Local energies for the quantum dimer model on a graph of twelve sites and 23 bonds

The bonds ⟨ij⟩ are 1–2, 1–3, 1–4, 2–4, 2–5, 3–4, 3–6, 3–7, 4–5, 4–7, 4–8, 5–8, 6–7, 6–9, 7–8, 7–9, 7–10, 8–10, 8–11, 9–10, 9–12, 10–11, 10–12. The states are the coverings of all sites by disjoint bonds. Each way of re-pairing two dimers has amplitude −t, and adds v to the energy of the covering that allows it. Enclose the lowest eigenvalue E₀ for
  t = 1; v = −3

Bounds are rounded outwards (lower ones down, upper ones up). Percentages come from the rounded numbers as printed.

No off-diagonal element is positive, so by Perron–Frobenius some ground state is nonnegative and has every symmetry. The amplitudes are ψ₁ on [1–2 3–4 5–8 6–7 9–12 10–11], ψ₂ on [1–2 3–6 4–5 7–8 9–12 10–11], ψ₃ on [1–2 3–6 4–5 7–9 8–11 10–12], ψ₄ on [1–2 3–6 4–5 7–10 8–11 9–12], ψ₅ on [1–2 3–6 4–7 5–8 9–12 10–11], ψ₆ on [1–2 3–7 4–5 6–9 8–11 10–12], ψ₇ on [1–3 2–4 5–8 6–7 9–12 10–11], ψ₈ on [1–3 2–5 4–7 6–9 8–11 10–12], ψ₉ on [1–3 2–5 4–8 6–7 9–12 10–11], ψ₁₀ on [1–4 2–5 3–6 7–8 9–12 10–11], ψ₁₁ on [1–4 2–5 3–6 7–9 8–11 10–12], ψ₁₂ on [1–4 2–5 3–6 7–10 8–11 9–12], ψ₁₃ on [1–4 2–5 3–7 6–9 8–11 10–12]. On the amplitudes, H acts as
  (Hψ)₁ = −6ψ₁ − ψ₅ − ψ₇
  (Hψ)₂ = −9ψ₂ − ψ₄ − ψ₅ − ψ₁₀
  (Hψ)₃ = −9ψ₃ − ψ₄ − ψ₆ − ψ₁₁
  (Hψ)₄ = −ψ₂ − ψ₃ − 9ψ₄ − ψ₁₂
  (Hψ)₅ = −ψ₁ − ψ₂ − 6ψ₅
  (Hψ)₆ = −ψ₃ − 6ψ₆ − ψ₁₃
  (Hψ)₇ = −ψ₁ − 6ψ₇ − ψ₉
  (Hψ)₈ = −3ψ₈ − ψ₁₃
  (Hψ)₉ = −ψ₇ − 3ψ₉
  (Hψ)₁₀ = −ψ₂ − 6ψ₁₀ − ψ₁₂
  (Hψ)₁₁ = −ψ₃ − 9ψ₁₁ − ψ₁₂ − ψ₁₃
  (Hψ)₁₂ = −ψ₄ − ψ₁₀ − ψ₁₁ − 9ψ₁₂
  (Hψ)₁₃ = −ψ₆ − ψ₈ − ψ₁₁ − 9ψ₁₃
The row sums are −8, −12, −12, −12, −8, −8, −8, −4, −4, −8, −12, −12, −12, so E₀ ≥ −12 (Gershgorin).

For any positive ψ, the lowest level is a weighted average of the entry-by-entry ratios Hψ/ψ, as the overlap of ψ with that nonnegative ground state shows. So the least ratio is a lower bound (Barta), while ⟨H⟩ is an upper bound. ψ = (1, 2, 3, 3, 1, 1, 1, 1, 1, 1, 3, 3, 2) gives Hψ = (−8, −23, −34, −35, −9, −11, −8, −5, −4, −11, −35, −34, −23), with ratios of about −8, −11.5, −11.33, −11.67, −9, −11, −8, −5, −4, −11, −11.67, −11.33, −11.5. The least gives E₀ ≥ −35/3 ≥ −11.6667, and ⟨H⟩ = (−8 − 46 − 102 − 105 − 9 − 11 − 8 − 5 − 4 − 11 − 105 − 102 − 46)/(1 + 4 + 9 + 9 + 1 + 1 + 1 + 1 + 1 + 1 + 9 + 9 + 4) = −562/51 ≤ −11.0196.

ψ = (1, 8, 12, 13, 2, 4, 1, 1, 1, 4, 13, 12, 8) gives Hψ = (−9, −91, −138, −149, −21, −44, −8, −11, −4, −44, −149, −138, −90), with ratios of about −9, −11.375, −11.5, −11.46, −10.5, −11, −8, −11, −4, −11, −11.46, −11.5, −11.25. The least gives E₀ ≥ −23/2 = −11.5, and ⟨H⟩ = (−9 − 728 − 1656 − 1937 − 42 − 176 − 8 − 11 − 4 − 176 − 1937 − 1656 − 720)/(1 + 64 + 144 + 169 + 4 + 16 + 1 + 1 + 1 + 16 + 169 + 144 + 64) = −4530/397 ≤ −11.4105.

Hence −11.5 ≤ E₀ ≤ −11.4105, a gap of 3.7% of the trial energy's depth below the best unsymmetrized configuration (at −9). Numerically (uncertified) E₀ ≈ −11.4317, so the lower bound has 76% of the slack.